90 bosons on Haldane's sphere at 2l = 15 with V₀ repulsion

N = 90 bosons share the 16 orbitals of one Landau level on a sphere, a finite shell with l = 15/2. That is one flux quantum below the value 2l = (1/5) N − 2 of the Read–Rezayi ν = 5 state. With n_m the number of pairs of angular momentum 2l − m (m even), and Haldane's pseudopotentials V_m as coefficients,
H = n₀.
Bound the ground-state energy E.

Bounds are rounded outwards (lower ones down, upper ones up), and the certificate's constant down. Gaps come from the printed numbers.

The 8 numbers n_m ≥ 0 sum to 4005. Spread evenly over the pair states they give 912.90, the mean energy of all 5.6×10¹⁷ states. The occupations 10 0 0 0 35 0 0 0 0 0 0 35 0 0 0 10 of the L_z orbitals give E ≤ 568.03. An unrestricted condensate (90 ms) gives E ≤ 574.84. Gaps to the best upper bound are given as shares of the 344.87 gained below that mean.

Minimizing ⟨H⟩ over mean n_m, under conditions that every state obeys, bounds E from below. The rank-k density multipole has the square G_k = 90 + 2 Σ R_k(m) n_m ≥ 0, where the 6j symbol in R_k(m) = 16(−1)^m{15/2 15/2 15−m; 15/2 15/2 k} makes it a polynomial in x = (15 − m)(16 − m)/127.5 − 1: R₁ = x, R₂ = (255 x² + 2 x − 85)/168.
The G_k with k ≤ 2 leave the bound at the trivial 0.
With G₁, …, G₃ alone, the minimum 361.74 has n₀ ≈ 361.74, n₂ ≈ 1785.63, n₈ ≈ 1437.24 and n₁₀ ≈ 420.38, where R₃ ≈ 0.470, −0.464, 0.414, 0.045 and G₁ = G₂ = G₃ = 0. Dually, with rounded multipliers, every V_m ≥ 0.1048 + 0.4153 R₁ + 0.5281 R₂ + 0.3541 R₃, and Σ R_k n_m ≥ −45, so E ≥ 4005·0.1048 − 45·1.2975 ≥ 361.33.
With G₁, …, G₄ alone, the minimum 490.35 has n₀ ≈ 490.356, n₂ ≈ 1389.54, n₆ ≈ 1017.76, n₈ ≈ 750.11 and n₁₄ ≈ 357.24, where R₄ ≈ 0.282, −0.237, 0.119, −0.368, 0.843 and G₁ = G₂ = G₃ = G₄ = 0. Dually, again with rounded multipliers, every V_m ≥ 0.1375 + 0.3838 R₁ + 0.4624 R₂ + 0.3541 R₃ + 0.1428 R₄, so E ≥ 4005·0.1375 − 45·1.3431 ≥ 490.24.
With G₁, …, G₅ alone, the minimum 503.95 has n₀ ≈ 503.9595, n₂ ≈ 1329.04, n₄ ≈ 15.80, n₆ ≈ 1375.99, n₁₀ ≈ 376.48 and n₁₂ ≈ 403.73, where R₅ ≈ 0.148, 0.148, 0.148, −0.364, 0.437, 0.045 and G₁ = G₂ = G₃ = G₄ = G₅ = 0.
With G₁, …, G₁₀ alone, the minimum 505.55 has n₀ ≈ 505.556, n₂ ≈ 1313.83, n₄ ≈ 78.43, n₆ ≈ 1232.72, n₈ ≈ 192.79, n₁₀ ≈ 231.96 and n₁₂ ≈ 449.71, where R₉ ≈ 0.002, 0.124, 0.343, −0.311, 0.322, −0.364, 0.376 and G₁ = G₂ = G₃ = G₄ = G₅ = G₉ = 0.
Each row gives the bound, and the multipole that its minimum violates most, both from unrounded n_m.
conditions | E ≥ | gap | worst multipole | time
G_k, k ≤ 2 | 0.00 | 165% | G₃ = −3692 | <1 ms
G_k, k ≤ 3 | 361.74 | 60% | G₄ = −1903 | <1 ms
G_k, k ≤ 4 | 490.35 | 23% | G₅ = −629 | <1 ms
G_k, k ≤ 5 | 503.95 | 19% | G₉ = −392 | 1 ms
G_k, k ≤ 6 | 503.95 | 19% | G₉ = −392 | <1 ms
G_k, k ≤ 8 | 503.95 | 19% | G₉ = −392 | 1 ms
G_k, k ≤ 10 | 505.55 | 18% | all ≥ 0 | 1 ms

A rounded certificate for the full linear program subtracts
0.1834 G₁ + 0.2165 G₂ + 0.18 G₃ + 0.1003 G₄ + 0.038 G₅ + 0.0041 G₉
from H, leaving the constant −65.007000 and pair energies ≥ 0.142404. So E ≥ 4005·0.142404 − 65.007000 ≥ 505.32. The best trial state's excess of 62.71 over that sits, by unrounded values, in G₂ (26%), G₃ (19%), G₄ (18%), G₁ (17%), G₅ (11%) and n₁₄ (5%), with the other 4% in smaller terms. The unrounded certificate, which isn't printed, proves the stronger 505.55.

In all, 505.55 ≤ E ≤ 568.03, with the lower bound from the unrounded certificate.

The mean n_m at each optimum, and the structure factor from all the unrounded n_m (uncertified):
m | x | spread evenly | linear program | best trial
0 | 0.88 | 912.90 | 505.56 | 568.02
2 | 0.43 | 795.11 | 1313.83 | 1159.58
4 | 0.04 | 677.32 | 78.43 | 410.81
6 | −0.29 | 559.52 | 1232.72 | 726.14
8 | −0.56 | 441.73 | 192.79 | 599.81
10 | −0.76 | 323.93 | 231.96 | 157.92
12 | −0.91 | 206.14 | 449.71 | 261.35
14 | −0.98 | 88.35 | 0 | 121.36
G_k/90 for k = 1, …, 12, linear program: 0, 0, 0, 0, 0, 10.32, 23.62, 2.80, 0, 2.29, 9.97, 11.70.
Best trial: 0.65, 0.84, 0.74, 1.24, 1.99, 12.93, 10.89, 5.90, 6.76, 3.46, 5.08, 9.43.

Adding ⟨H⟩ ≤ 568.03 and extremizing each quantity proves that every ground state has 898.96 ≤ ⟨n₂⟩ ≤ 1392.69, ⟨G₆⟩ ≤ 1975.49 and G₁ ≤ 340.7. As L(L + 1) = 63.75 G₁, its angular momentum is L ≤ 146, out of a possible 675.